Bounds on the lowest ²B₂ and ⁴B₂ levels of Li₂He⁵⁺ (equilateral triangle, R = 0.6 bohr)

Three electrons move in the continuum around fixed nuclei: Li(1), Li(2) and He form an equilateral triangle of side R, where R = 0.6. In atomic units Ĥ = h₁ + h₂ + h₃ + 1/r₁₂ + 1/r₁₃ + 1/r₂₃, with h = −∇²/2 − 3/r_Li(1) − 3/r_Li(2) − 2/r_He. Energies omit the nuclear repulsion, 2·6/0.6 + 9/0.6 = 35. The point group is C2v, with Li(1) at (0, 0.30, −0.13), Li(2) at (0, −0.30, −0.13) and He at (0, 0, 0.39). In each of the sectors ²B₂ (transforming like y) and ⁴B₂, the levels are E₀ ≤ E₁ ≤ …, with each multiplet counted once. Enclose E₀.

Bounds are rounded outwards (lower ones and ρ down, upper ones up). Percentage gaps come from the printed numbers.

The simplest bound unites the centres. With the hydrogen-like g_A = −∇²/2 − 8/r_A, h = (3/8)g_Li(1) + (3/8)g_Li(2) + (1/4)g_He, so dropping the repulsion and filling each g's shells gives at least −72 for doublets (1s² 2s) and −48 for quartets (1s 2s 2p). The states of h below −1.5 are counted by the eigenvalues above 1 of its Birman–Schwinger kernel. Expanding that in 1950 Sturmians, with a bound on the rest, shows that eigenvalue number 31 is at most 0.944, so there are only 30: 13×a₁ + 7×b₂ + 7×b₁ + 3×a₂. Gaussian orbitals |i⟩ approximate those, and 4×a₁ + 2×b₂ + a₂ + 2×b₁ more allow for correlation. Bounds on their residuals prove h ≥ Σ eᵢ|i⟩⟨i| − 1.5(1 − P), where P projects on all 39. These are the main ones used below, with their radius about the centre of charge, their mean inverse distance from each kind of centre (which shows where they sit) and their e:

orbital | √⟨r²⟩ | ⟨1/r_Li(1)⟩ | ⟨1/r_He⟩ | e
1a₁ | 0.467 | 2.68 | 2.12 | −14.180
1b₂ | 0.665 | 2.37 | 1.47 | −8.673
2a₁ | 0.747 | 1.57 | 2.33 | −7.633
1b₁ | 0.880 | 1.36 | 1.30 | −6.300
3a₁ | 1.2 | 1.09 | 0.99 | −5.138
2b₂ | 1.4 | 0.98 | 0.94 | −3.807
4a₁ | 1.3 | 0.99 | 0.99 | −3.790
3b₂ | 1.6 | 0.88 | 0.76 | −3.526
1a₂ | 1.4 | 0.87 | 0.81 | −3.490
5a₁ | 1.5 | 0.83 | 0.84 | −3.424

Without repulsion a configuration has its bare energy, the sum of its e. Bazley's projection restores part of the repulsion: by Cauchy–Schwarz, 1/r₁₂ is at least the operator that is (Q r₁₂ Q)⁻¹ on a set Q of orbital pairs and 0 elsewhere. One use of it is to split Ĥ into pairs, as half the sum of hᵢ + hⱼ + 2/rᵢⱼ. Each term is then above −20.305 (³B₂) as a triplet and −24.553 (¹A₁) as a singlet. That gives (3/4)(−20.305 − 24.553) ≥ −33.644 for doublets, which have on average 3/2 pairs of each kind, and (3/2)(−20.305) ≥ −30.458 for quartets, whose three pairs are all triplets. With the three projected repulsions kept together, a state with an electron outside P is only known to lie above the other two electrons' bound plus that electron's −1.5. That is a ceiling on the bounds, at −26.403 − 1.5 = −27.903 for doublets and −21.557 − 1.5 = −23.057 for quartets. With all pairs in Q, the sectors with the lowest bounds are:

sector | lowest configuration | bare | configurations | E₀ ≥
²B₂ | (1a₁)² 1b₂ | −14.180 − 14.180 − 8.673 = −37.033 | 4938 | −32.238
²A₁ | (1a₁)² 2a₁ | −14.180 − 14.180 − 7.633 = −35.993 | 5306 | −31.442
²B₁ | (1a₁)² 1b₁ | −14.180 − 14.180 − 6.300 = −34.660 | 4938 | −30.393
²A₂ | (1a₁)² 1a₂ | −14.180 − 14.180 − 3.490 = −31.850 | 4578 | −28.428
⁴B₂ | 1a₁ 1b₂ 2a₁ | −14.180 − 8.673 − 7.633 = −30.486 | 2298 | −26.835
⁴A₂ | 1a₁ 1b₂ 1b₁ | −14.180 − 8.673 − 6.300 = −29.153 | 2213 | −25.693
⁴B₁ | 1a₁ 2a₁ 1b₁ | −14.180 − 7.633 − 6.300 = −28.113 | 2298 | −24.766
⁴A₁ | 1a₁ 2a₁ 3a₁ | −14.180 − 7.633 − 5.138 = −26.951 | 2330 | −24.074

The next bare energies in ²B₂ are (1a₁)² 2b₂ at −32.167, (1a₁)² 3b₂ at −31.886 and 1a₁ 1b₂ 2a₁ at −30.486. The next bare energies in ⁴B₂ are 1a₁ 1b₂ 3a₁ at −27.991, 1a₁ 1b₂ 4a₁ at −26.643 and 1a₁ 1b₂ 5a₁ at −26.277. With Q limited to pairs of the lowest orbitals (53 s in all), the ceiling and the first two levels' bounds are:

orbitals | ²B₂ ceiling | E₀ ≥ | E₁ ≥ | ⁴B₂ ceiling | E₀ ≥ | E₁ ≥
2 | −28.155 | −32.771 | −30.463 | −23.314 | −29.323 | −26.828
3 | −28.131 | −32.744 | −30.439 | −23.188 | −27.163 | −26.827
4 | −28.122 | −32.735 | −30.430 | −23.188 | −27.163 | −26.827
6 | −28.076 | −32.639 | −30.103 | −23.157 | −27.112 | −25.448
9 | −28.071 | −32.595 | −28.956 | −23.143 | −27.077 | −25.203
13 | −28.062 | −32.583 | −28.946 | −23.141 | −27.043 | −25.193
30 | −28.041 | −32.534 | −28.901 | −23.127 | −27.008 | −25.136
34 | −28.029 | −32.475 | −28.872 | −23.112 | −26.952 | −25.114
39 | −27.903 | −32.238 | −28.710 | −23.057 | −26.835 | −25.000

For a normalized ψ of K symmetrized correlated Gaussians, λ = ⟨Ĥ⟩ is an upper bound and r = (Ĥ − λ)ψ is the residual. If λ < ρ ≤ E₁, then (Ĥ − E₀)(Ĥ − ρ) ≥ 0, which gives Temple's E₀ ≥ λ − ‖r‖²/(ρ − λ). Even with half its kinetic energy, h is certified to stay above −19. So with T the electrons' kinetic energy and any s > 0, Ĥ + c ≥ (T + s)/2 for c = 57 + s/2. Dividing the product by Ĥ + c discounts the residual's short wavelengths, and gives the weighted bound E₀ ≥ λ − μ(ρ + c)/(ρ − λ) for a certified μ ≥ 2⟨r|(T + s)⁻¹|r⟩. Both norms are rounded up far enough to cover the rounding of λ.

²B₂ has ρ = −28.71, s = 10 and c = 62:

K | λ | ‖r‖² | μ | Temple's bound | weighted bound | seconds
2 | −31.373 | 86.3 | 0.998 | −63.8 | −43.849 | 0.2
4 | −31.637 | 63.7 | 0.583 | −53.4 | −38.268 | 0.4
8 | −31.876 | 49.8 | 0.271 | −47.7 | −34.726 | 1
16 | −31.965 | 32.4 | 0.110 | −41.92 | −33.091 | 2.3
32 | −32.003 | 20.5 | 0.0356 | −38.23 | −32.363 | 7.7
64 | −32.015 | 12.0 | 0.0121 | −35.65 | −32.137 | 24
128 | −32.0193 | 6.41 | 0.00275 | −33.96 | −32.0470 | 81

In the last row ρ − λ = 3.3093, so the weighted bound subtracts 0.00275·33.29/3.3093 ≤ 0.0277.

⁴B₂ has ρ = −25, s = 10 and c = 62:

K | λ | ‖r‖² | μ | Temple's bound | weighted bound | seconds
2 | −25.700 | 77.1 | 1.23 | −135.9 | −90.715 | 0.2
4 | −26.207 | 68.8 | 0.797 | −83.3 | −50.639 | 0.5
8 | −26.536 | 49.3 | 0.372 | −58.7 | −35.497 | 1.2
16 | −26.689 | 38.2 | 0.154 | −49.4 | −30.063 | 2.9
32 | −26.744 | 20.0 | 0.0463 | −38.3 | −27.727 | 8.2
64 | −26.762 | 10.2 | 0.0121 | −32.56 | −27.017 | 24
128 | −26.7666 | 6.06 | 0.00313 | −30.20 | −26.8322 | 84

In the last row ρ − λ = 1.7666, so the weighted bound subtracts 0.00313·37/1.7666 ≤ 0.0656.

Here are the lower bounds together. In brackets is each one's gap to the best upper bound, relative to the ionization energy (the ion's ground energy, from a separate trial function, less this level's upper bound: −26.283 + 32.019 = 5.736 for ²B₂) and the mean electron repulsion (3.568 for ⁴B₂).

method | ²B₂ | ⁴B₂
united centres | −72 (697%) | −48 (595%)
bare | −37.033 (87%) | −30.486 (104%)
pairs | −33.644 (28%) | −30.458 (103%)
Bazley, 39 orbitals | −32.238 (3.8%) | −26.835 (1.9%)
Temple | −33.96 (34%) | −30.20 (96%)
weighted | −32.0470 (0.48%) | −26.8322 (1.8%)
E₀ ∈ | [−32.0470, −32.0193] | [−26.8322, −26.7666]

⁴B₂ − ²B₂ is in [5.1871, 5.2804], and the first row whose bound on ⁴B₂ proves that order is "bare". Adding 35 for the centres puts ²B₂ above 2.953, at least 14.675 above separated ground-state Li⁺ + Li²⁺ + He²⁺ (at most −(3 − 5/16)² − 9/2 ≤ −11.722, by a screened 1s² trial function). Adding 35 for the centres puts ⁴B₂ above 8.167, at least 19.167 above separated ground-state Li²⁺ + Li²⁺ + He⁺ (−9/2 − 9/2 − 2 = −11). The lowest doublet is ²B₂, as the same methods give ²A₁ ≥ −31.442, ²B₁ ≥ −30.393 and ²A₂ ≥ −28.428. The lowest quartet is ⁴B₂, as the same methods give ⁴A₂ ≥ −25.693, ⁴B₁ ≥ −24.766 and ⁴A₁ ≥ −24.074. The last trial functions have these means, which are not bounds (Σ runs over the electrons or their pairs, and equivalent centres are averaged):

state | kinetic energy | r₁₂ | Σ1/rᵢⱼ | Σ1/r_Li(1) | Σ1/r_He
²B₂ | 17.849 | 0.810 | 4.740 | 7.247 | 5.562
⁴B₂ | 18.717 | 0.979 | 3.568 | 6.303 | 5.618